Certifying the spin gap of a 2×5 ladder in the Hubbard model

The 10 sites have one orbital each, and the 13 bonds are 1–2–3–4–5, 6–7–8–9–10, 1–6, 2–7, 3–8, 4–9 and 5–10. The Hamiltonian is H = −t Σ hᵢⱼ + U Σ nᵢ↑nᵢ↓, where hᵢⱼ = Σσ (c†ᵢσ cⱼσ + h.c.) hops along a bond. Here t = 1 and U = 4, so energies are in units of t.

For 10 electrons in this finite lattice model, E(S) is the lowest energy with total spin S. Which spin lies lowest, and by how much?

Bounds are rounded outwards (lower ones down, upper ones up). Gaps and ratios come from the rounded numbers.

The one-electron levels are ±2.732, ±2, ±1, ±0.732 and 0 (twice), so 10 free electrons leave an open shell, with two in the two orbitals at 0. That level is spanned by |1⟩ − |5⟩ − |7⟩ + |9⟩ and |2⟩ − |4⟩ − |6⟩ + |10⟩, which share no site. Sites 1, 3, 5, 7 and 9 form one sublattice, against five in the other, so Lieb's theorem gives S = 0, but not the size of the gap. The table has the first four of the six possible spins.

S | multiplets | free electrons | E(S) ≤ (Lanczos vector)
0 | 19,404 | −12.93 | −6.408
1 | 29,700 | −12.93 | −6.171
2 | 12,375 | −11.46 | −5.530
3 | 1,925 | −9.46 | −4.530

The trial states suggest Δ = E(1) − E(0) ≈ 0.237, but a positive lower bound on Δ needs a lower bound on E(1) above −6.408. We minimize ⟨H⟩ over moments for which ⟨A†B⟩ is a positive semidefinite matrix, and verify the dual solution in interval arithmetic. The sector enters as ⟨A†Z⟩ = 0 for Z = Σnᵢ − 10 and the total Sᶻ − S and S⁺, which annihilate a multiplet's top state. Moments are averaged over particle–hole conjugation and the four permutations of the sites that preserve H. Rung 0 draws A and B from 1, cᵢσ, nᵢ, nᵢ↑nᵢ↓, cᵢ↑cᵢ↓ and the spins Sᵢ, and each later rung adds a family, all together with adjoints, spin-rotated images and i ↔ j.

rung | added | moments | seconds | E(0) ≥ | E(1) ≥ | Δ ≥ | Δ ≤
0 | – | 72 and 119 | 0.08 | −12.929 | −12.929 | −6.521 | 6.758
1 | nᵢ↓cᵢ↑ on the 10 sites | 91 and 157 | 0.1 | −7.598 | −7.256 | −0.848 | 1.427
2 | Sᶻᵢcⱼ↑ + S⁻ᵢcⱼ↓ on the 13 bonds | 182 and 353 | 0.2 | −6.908 | −6.693 | −0.285 | 0.737
3 | Sᶻᵢcₖ↑ + S⁻ᵢcₖ↓ on the 14 pairs i, k two bonds apart | 357 and 717 | 0.9 | −6.726 | −6.535 | −0.127 | 0.555
4 | c†ⱼ↓cᵢ↑cᵢ↓ on the 13 bonds | 563 and 1147 | 2.0 | −6.721 | −6.525 | −0.117 | 0.550
5 | nᵢcⱼ↑ on the 13 bonds | 813 and 1671 | 5.0 | −6.691 | −6.483 | −0.075 | 0.520
6 | c†ᵢσ cⱼσ′ and cᵢσ cⱼσ′ on the 13 bonds | 936 and 1898 | 6.7 | −6.690 | −6.481 | −0.073 | 0.519

No rung proves Δ > 0: the last leaves 0.310 between the bounds on E(1), which is 1.3 times the expected gap. The differences of each rung's two lower bounds, 0.342, 0.215, 0.191, 0.196, 0.208 and 0.209 from rung 1 on, are only estimates. At rung 6, a rotation-invariant mixture with only ⟨S²⟩ ≥ 2 has 936 moments and gives E(1) ≥ −6.664, a loss of 0.183. Keeping Sᶻ = 1 but dropping the condition on S⁺ gives −6.481, with no loss at these digits.

Some uncertified moments at rung 6, beside the symmetry-averaged trial states', are:

moment | S = 0, optimum | S = 0, trial | S = 1, optimum | S = 1, trial
⟨Sᶻ₁⟩ | 0.000 | 0.000 | 0.120 | 0.115
⟨Sᶻ₂⟩ | 0.000 | 0.000 | 0.117 | 0.129
⟨Sᶻ₃⟩ | 0.000 | 0.000 | 0.026 | 0.014
⟨h₁₂⟩ | 0.864 | 0.842 | 0.830 | 0.809
⟨h₁₆⟩ | 0.908 | 0.914 | 0.904 | 0.922
⟨h₂₃⟩ | 0.905 | 0.865 | 0.861 | 0.853
⟨h₂₇⟩ | 0.539 | 0.526 | 0.564 | 0.536
⟨h₃₈⟩ | 0.632 | 0.635 | 0.670 | 0.627
electrons per orbital at −1.000 | 1.713 | 1.672 | 1.677 | 1.646
electrons per orbital at −0.732 | 1.672 | 1.600 | 1.596 | 1.571
electrons per orbital at 0.000 | 1.000 | 1.000 | 1.000 | 1.000
electrons per orbital at 0.732 | 0.328 | 0.400 | 0.404 | 0.429

For other values of U the first rungs give these lower bounds on Δ.

U | E(0) ≤ | E(1) ≤ | difference | rung 1 | rung 2 | rung 3 | rung 4 | rung 5 | rung 6
−8 | −43.878 | −38.828 | 5.050 | 2.922 | 3.182 | 3.459 | 3.623 | 4.217 | 4.239
−2 | −18.960 | −18.250 | 0.710 | 0.108 | 0.188 | 0.341 | 0.389 | 0.546 | 0.553
1 | −10.751 | −10.711 | 0.040 | −0.145 | −0.066 | −0.030 | −0.025 | −0.004 | −0.003
2 | −8.960 | −8.836 | 0.124 | −0.427 | −0.162 | −0.079 | −0.069 | −0.024 | −0.022
8 | −3.878 | −3.649 | 0.229 | −0.905 | −0.277 | −0.061 | −0.057 | −0.039 | −0.036
16 | −2.100 | −1.945 | 0.155 | −0.572 | −0.166 | 0.009 | 0.010 | 0.017 | 0.018